How many s, p, d and f electrons does Br¹¹⁺ have?

Br¹¹⁺ (chromium-like bromine) has 24 electrons and a fixed nucleus, with H = Σᵢ(−½∇ᵢ² − 35/rᵢ) + W (continuum, nonrelativistic, atomic units), where W sums 1/rᵢⱼ over 276 pairs. Let n count the electrons with orbital angular momentum l. Bound ⟨n⟩ in an exact ground state, of energy E.

Bounds are rounded outwards (lower ones down, upper ones up). The gap and percentages come from the printed numbers.

The Hartree–Fock determinant [Ar] 3d⁶ ⁵D gives E ≤ −2523.3. So for any number t, a lower bound L on H + tn gives, in the ground state, t⟨n⟩ ≥ L − E ≥ L + 2523.3. Smearing the 24 electrons to Gaussians of width s lowers their repulsion, and their difference from a screening charge (charges q shaped like exp(−r²/a²)) has a positive Coulomb energy. Dropping that square gives Onsager's inequality W ≥ Σᵢu(rᵢ) − D, with u(r) = maxₛ[Σq erf(r/√(a² + s²))/r − 1/(√(2π)s)] and D = ΣΣqq′/√(π(a² + a′²)). That leaves independent electrons, whose lowest levels we add up. At t = 0, (q, a) = (1.9, 0.046), (6.9, 0.14), (15, 0.45) gives D ≤ 785.74 (the unrounded sum of self-energies near 31.3, 136, 199 and cross terms near 100, 71.1, 248). At a few radii, with one term for each Gaussian and the smeared electron's self-energy last, adding the terms as rounded:

r | best s | u(r) | screened charge 35 − ru
0.02 | 0.031 | 37 + 54 + 37 − 13 = 115 | 32.7
0.05 | 0.038 | 29.0 + 51.6 + 37.3 − 10.5 = 107.4 | 29.6
0.1 | 0.054 | 18.1 + 45.1 + 36.7 − 7.4 = 92.5 | 25.8
0.2 | 0.088 | 9.5 + 31.5 + 34.7 − 4.5 = 71.2 | 20.8
0.5 | 0.19 | 3.80 + 13.76 + 25.57 − 2.10 = 41.03 | 14.5
1 | 0.41 | 1.90 + 6.89 + 14.70 − 0.97 = 22.52 | 12.5

Lower bounds on the filled levels of −½∇² − 35/r + u are 1s² −503.34, 2s² −76.36, 2p⁶ −70.80, 3s² −19.58, 3p⁶ −17.51, 3d⁶ −13.73, so E ≥ −1810.80 − 785.74 ≥ −2596.6. That gap, 73.3 or 2.9% of the upper bound's size, gets divided by t, so t can't be small, while a large t distorts the atom.

The term tn shifts every level of one l by t, so t > 0 bounds the count from below and t < 0 from above. Each time the screening is refitted and the levels are refilled. An l that the determinant leaves empty is only lowered. The table has the best t tried from a round series, and, if that gives information, a smaller and a larger one.

l | t | L | count
s | 30 | −2464.9 | ≥ 1.9
s | 70 | −2318.0 | ≥ 2.9
s | 150 | −2158.0 | ≥ 2.4
s | −10 | −2664.7 | ≤ 14.2
s | −20 | −2772.7 | ≤ 12.5
s | −50 | −3281.5 | ≤ 15.2
p | 30 | −2382.2 | ≥ 4.7
p | 70 | −2146.3 | ≥ 5.3
p | 150 | −2118.6 | ≥ 2.6
p | −10 | −2730.3 | ≤ 20.7
p | −20 | −2911.5 | ≤ 19.5
p | −50 | −3511.5 | ≤ 19.8
d | 1500 | −2551.8 | ≥ −0.1 (no information)
d | −30 | −2949.4 | ≤ 14.3
d | −70 | −3511.6 | ≤ 14.2
d | −150 | −5191.2 | ≤ 17.8
f | −7 | −2596.6 | ≤ 10.5
f | −15 | −2624.6 | ≤ 6.8
f | −30 | −2816.6 | ≤ 9.8

With the s levels lowered by 20, (q, a) = (2.9, 0.055), (8.5, 0.18), (10.7, 0.68) gives D ≤ 633.31 and, per electron, the lower bounds 1s² −531.66, 2s² −104.67, 2p⁶ −79.22, 3s² −45.31, 4s² −30.69, 5s² −25.90, 6s² −23.76, 3p⁶ −23.34, so H + tn ≥ −2139.34 − 633.31 ≥ −2772.7. Compared with t = 0, the filling has 2 more in 4s, 2 more in 5s and 2 more in 6s, with 6 fewer in 3d. Hence the s count is ≤ (−2772.7 + 2523.3)/(−20) ≤ 12.5.

With the p levels lowered by 20, (q, a) = (3.2, 0.057), (8.7, 0.19), (11.4, 0.79) gives D ≤ 644.30 and, per electron, the lower bounds 1s² −510.93, 2p⁶ −98.90, 2s² −84.38, 3p⁶ −42.93, 4p⁶ −29.27, 5p² −24.99, so H + tn ≥ −2267.20 − 644.30 ≥ −2911.5. Compared with t = 0, the filling has 6 more in 4p and 2 more in 5p, with 2 fewer in 3s and 6 fewer in 3d. Hence the p count is ≤ (−2911.5 + 2523.3)/(−20) ≤ 19.5.

With the f levels lowered by 15, (q, a) = (2.5, 0.051), (7.8, 0.16), (13.1, 0.62) gives D ≤ 681.51 and, per electron, the lower bounds 1s² −508.94, 2s² −82.36, 2p⁶ −76.87, 3s² −23.19, 3p⁶ −21.21, 4f⁶ −20.93, so H + tn ≥ −1943.04 − 681.51 ≥ −2624.6. Compared with t = 0, the filling has 6 more in 4f, with 6 fewer in 3d. Hence the f count is ≤ (−2624.6 + 2523.3)/(−15) ≤ 6.8.

Taking the best rows, and that each count lies between 0 and 24:

l | determinant | certified
s | 2 + 2 + 2 | 2.9 to 12.5
p | 6 + 6 | 5.3 to 19.5
d | 6 | 0.0 to 14.2
f | 0 | 0.0 to 6.8

The lower bounds account for 8.2 of the 24 electrons, or 34%. The table shows a positive mean count for s and p, and leaves that open for d and f.